Ising model on the pyrochlore lattice: how to share the energy among clusters

The infinite pyrochlore lattice has sites (0,0,0), (1,1,0), (1,0,1), (0,1,1), repeated with periods (2,2,0), (2,0,2) and (0,2,2), with metric R² = x² + y² + z². Each site has a spin σ = ±1, and H = Σ J σᵢσⱼ − Σ h σᵢ, counting each pair once, with couplings labelled by symmetry class.

class | R² | example | pairs per site
1 | 2 | (0,0,0) to (1,1,0) | 3
2 | 6 | (0,0,0) to (2,−1,1) | 6
3′ | 8 | (0,0,0) to (2,2,0), a site at its midpoint | 3

Bound the ground-state energy per site, E₀, for (J₁, J₂, J₃′, h) = (10, 3, 2, 9), (8, 3, 1, 23) and (20, 13, −2, 94).

With spatial averages M = ⟨σ⟩ and C = ⟨σᵢσⱼ⟩, the energy per site is E = 3J₁C₁ + 6J₂C₂ + 3J₃′C₃′ − hM. If a cluster's energy ε averages to E over its symmetry images, then E₀ ≥ min ε. Equal shares divide each coefficient by the number of such terms in the cluster. Optimized shares, from a linear program, move weight between terms that are congruent under the lattice's symmetries. Consistent marginals also allow differences of congruent products that are not in H, which average to zero too. Every bound is checked exactly on all states. The clusters need not be nested, and a site's letter also stands for its value.

sites | cluster | terms in M, C₁, C₂, C₃′ | states up to symmetry
7 | a (2,1,−1), b (1,2,−1), c (0,0,0), d (1,1,0), e (2,2,0), f (1,0,1), g (0,1,1) | 7, 12, 6, 3 | 26
8 | a (−1,−1,0), b (0,0,0), c (1,1,0), d (2,2,0), e (2,−1,1), f (1,0,1), g (0,1,1), k (−1,2,1) | 8, 10, 8, 4 | 55
10 | a (2,1,−1), b (1,2,−1), c (0,0,0), d (1,1,0), e (2,2,0), f (2,−1,1), g (1,0,1), k (0,1,1), l (1,−1,2), m (2,0,2) | 10, 18, 12, 6 | 312
13 | a (0,−2,−2), b (−2,0,−2), c (0,−1,−1), d (−1,0,−1), e (−2,−2,0), f (−1,−1,0), g (0,0,0), k (1,1,0), l (2,2,0), m (1,0,1), o (0,1,1), p (2,0,2), r (0,2,2) | 13, 18, 18, 9 | 860

The 7-site cluster can be checked by hand. The table below lists its states up to symmetry, with their sums of the terms in M, C₁, C₂, C₃′, and their energies.
For (10, 3, 2, 9), equal shares for (M, C₁, C₂, C₃′) are (−9/7, 5/2, 3, 2), which gives ε₁ ≥ −79/7. Adding (1/70)(a + b + c + e + f + g) − (3/35)d − (1/10)(ab + ae + be + cf + cg + fg) + (1/10)(ad + bd + cd + de + df + dg) + (1/10)(abd + ade + bde + cdf + cdg + dfg) − (3/10)(abe + cfg), which averages to 0, gives ε₁′ ≥ −363/35.
For (8, 3, 1, 23), equal shares are (−23/7, 2, 3, 1), which gives ε₂ ≥ −100/7. Adding (1/35)(a + b + c + e + f + g) − (6/35)d − (1/5)(ab + ae + be + cf + cg + fg) + (1/5)(ad + bd + cd + de + df + dg) + (1/5)(abd + ade + bde + cdf + cdg + dfg) − (3/5)(abe + cfg), which averages to 0, gives ε₂′ ≥ −436/35.
For (20, 13, −2, 94), equal shares are (−94/7, 5, 13, −2), which gives ε₃ ≥ −506/7. Adding −(9/28)(a + b + c + e + f + g) + (27/14)d − 2(ab + ae + be + cf + cg + fg) + 2(ad + bd + cd + de + df + dg) + (5/4)(abd + ade + bde + cdf + cdg + dfg) − (15/4)(abe + cfg), which averages to 0, gives ε₃′ ≥ −58.

abcdefg | sums of its terms | 14ε₁ | 35ε₁′ | 7ε₂ | 35ε₂′ | 7ε₃ | ε₃′
+++++++ | 7, 12, 6, 3 | 630 | 1575 | 154 | 770 | 266 | 38
++++++− | 5, 6, 2, 1 | 232 | 593 | 18 | 116 | −92 | −6
+++++−− | 3, 4, −2, −1 | −26 | −81 | −62 | −342 | −310 | −48
++++−+− | 3, 0, 2, −1 | 2 | 31 | −34 | −118 | −86 | 2
++++−−− | 1, −2, 2, −3 | −88 | −223 | −30 | −156 | 60 | 12
+++−+++ | 5, 0, 6, 3 | 246 | 537 | 32 | 4 | 34 | −38
+++−++− | 3, −2, 2, 1 | −12 | −53 | −48 | −286 | −184 | −44
+++−+−− | 1, 0, −2, −1 | −130 | −363 | −72 | −436 | −262 | −58
+++−−+− | 1, −4, 2, −1 | −102 | −223 | −44 | −156 | −38 | 2
+++−−−− | −1, −2, 2, −3 | −52 | −113 | 16 | 114 | 248 | 40
++−++−− | 1, 6, −6, −3 | −144 | −363 | −86 | −436 | −388 | −58
++−+−++ | 3, 0, −2, 3 | −54 | −109 | −90 | −398 | −506 | −58
++−+−+− | 1, −2, −2, 1 | −144 | −363 | −86 | −436 | −360 | −48
++−+−−− | −1, 0, −2, −1 | −94 | −225 | −26 | −110 | −74 | −6
++−−+−− | −1, 6, −6, −3 | −108 | −309 | −40 | −278 | −200 | −50
++−−−++ | 1, −4, −2, 3 | −158 | −363 | −100 | −436 | −458 | −58
++−−−+− | −1, −2, −2, 1 | −108 | −253 | −40 | −166 | −172 | −20
++−−−−− | −3, 4, −2, −1 | 82 | 221 | 76 | 412 | 254 | 40
+−++−−− | −1, −4, 2, −1 | −66 | −197 | 2 | −54 | 150 | 14
+−+−−−− | −3, 0, 2, −1 | 110 | 277 | 104 | 524 | 478 | 70
+−−+−−+ | −1, −4, −2, 3 | −122 | −337 | −54 | −334 | −270 | −46
+−−+−−− | −3, −2, 2, 1 | 96 | 221 | 90 | 412 | 380 | 48
+−−−−−+ | −3, 0, −2, 3 | 54 | 137 | 48 | 244 | 58 | 10
+−−−−−− | −5, 6, 2, 1 | 412 | 1031 | 248 | 1242 | 848 | 122
−−−+−−− | −5, 0, 6, 3 | 426 | 1059 | 262 | 1298 | 974 | 134
−−−−−−− | −7, 12, 6, 3 | 882 | 2205 | 476 | 2380 | 1582 | 226

For (10, 3, 2, 9), take σ = −1 only where z ≡ 0 mod 2 (4-site cell). Its moments (M, C₁, C₂, C₃′) are (0, −1/3, −1/3, 1), so E₀ ≤ −10. The table gives a lowest state of each cluster under equal shares, and its lower bounds. Gaps, in brackets, are relative to the ordering energy (a uniformly random configuration’s energy minus this one’s), 10. An entry “same” repeats the bound to its left.

sites | lowest state | equal | optimized | marginals
7 | ++−−−++ | −79/7 (13%) | −75/7 (7.1%) | −363/35 (3.7%)
8 | ++−++−−+ | −81/4 (103%) | −96/7 (37%) | same
10 | ++−−++−−++ | −79/5 (58%) | −75/7 (7.1%) | −363/35 (3.7%)
13 | ++−−+−++−++−− | −269/13 (107%) | −363/35 (3.7%) | same

So −363/35 ≤ E₀ ≤ −10. On 7 sites equal shares pick ++−−−++, which, averaged over the cluster's symmetries, gives ⟨d⟩ = −1 but ⟨a⟩ = 1/3, although these are congruent. On 7 sites optimized shares still allow ++−++−− (1/7), ++−+−+− (3/7) and ++−−−++ (3/7), which give ⟨abe⟩ = −3/7 but ⟨abd⟩ = 1/7.

For (8, 3, 1, 23), take σ = −1 only where 5x + z ≡ 0, 3, 5, 7 mod 10 (20-site cell). Its moments are (1/5, −1/5, −1/5, 7/15), so E₀ ≤ −58/5. Gaps, in brackets, are relative to the ordering energy, 58/5.

sites | lowest state | equal | optimized | marginals
7 | ++−−−++ | −100/7 (23%) | −53/4 (14%) | −436/35 (7.4%)
8 | ++−++−−+ | −421/20 (81%) | −59/4 (27%) | same
10 | ++−−++−−++ | −88/5 (52%) | −92/7 (13%) | −436/35 (7.4%)
13 | ++−−+−++−++−− | −270/13 (79%) | −436/35 (7.4%) | same

So −436/35 ≤ E₀ ≤ −58/5.

For (20, 13, −2, 94), take σ = −1 only where x − y + z ≡ 2 mod 4 (4-site cell). Its moments are (1/2, 0, 0, 1), so E₀ ≤ −53. Gaps, in brackets, are relative to the ordering energy, 53.

sites | lowest state | equal | optimized | marginals
7 | ++−+−++ | −506/7 (36%) | −131/2 (24%) | −58 (9.4%)
8 | ++++−−−− | −72 (36%) | −125/2 (18%) | same
10 | ++−−++−−++ | −354/5 (34%) | −58 (9.4%) | same
13 | +++−+−+−+−+++ | −1146/13 (66%) | −58 (9.4%) | same

So −58 ≤ E₀ ≤ −53. On 7 sites equal shares pick ++−+−++, which gives ⟨ad⟩ = 1/3 but ⟨ab⟩ = −1/3.

The linear programs for the two largest clusters took 0.2 s on 10 sites and 0.4 s on 13 sites.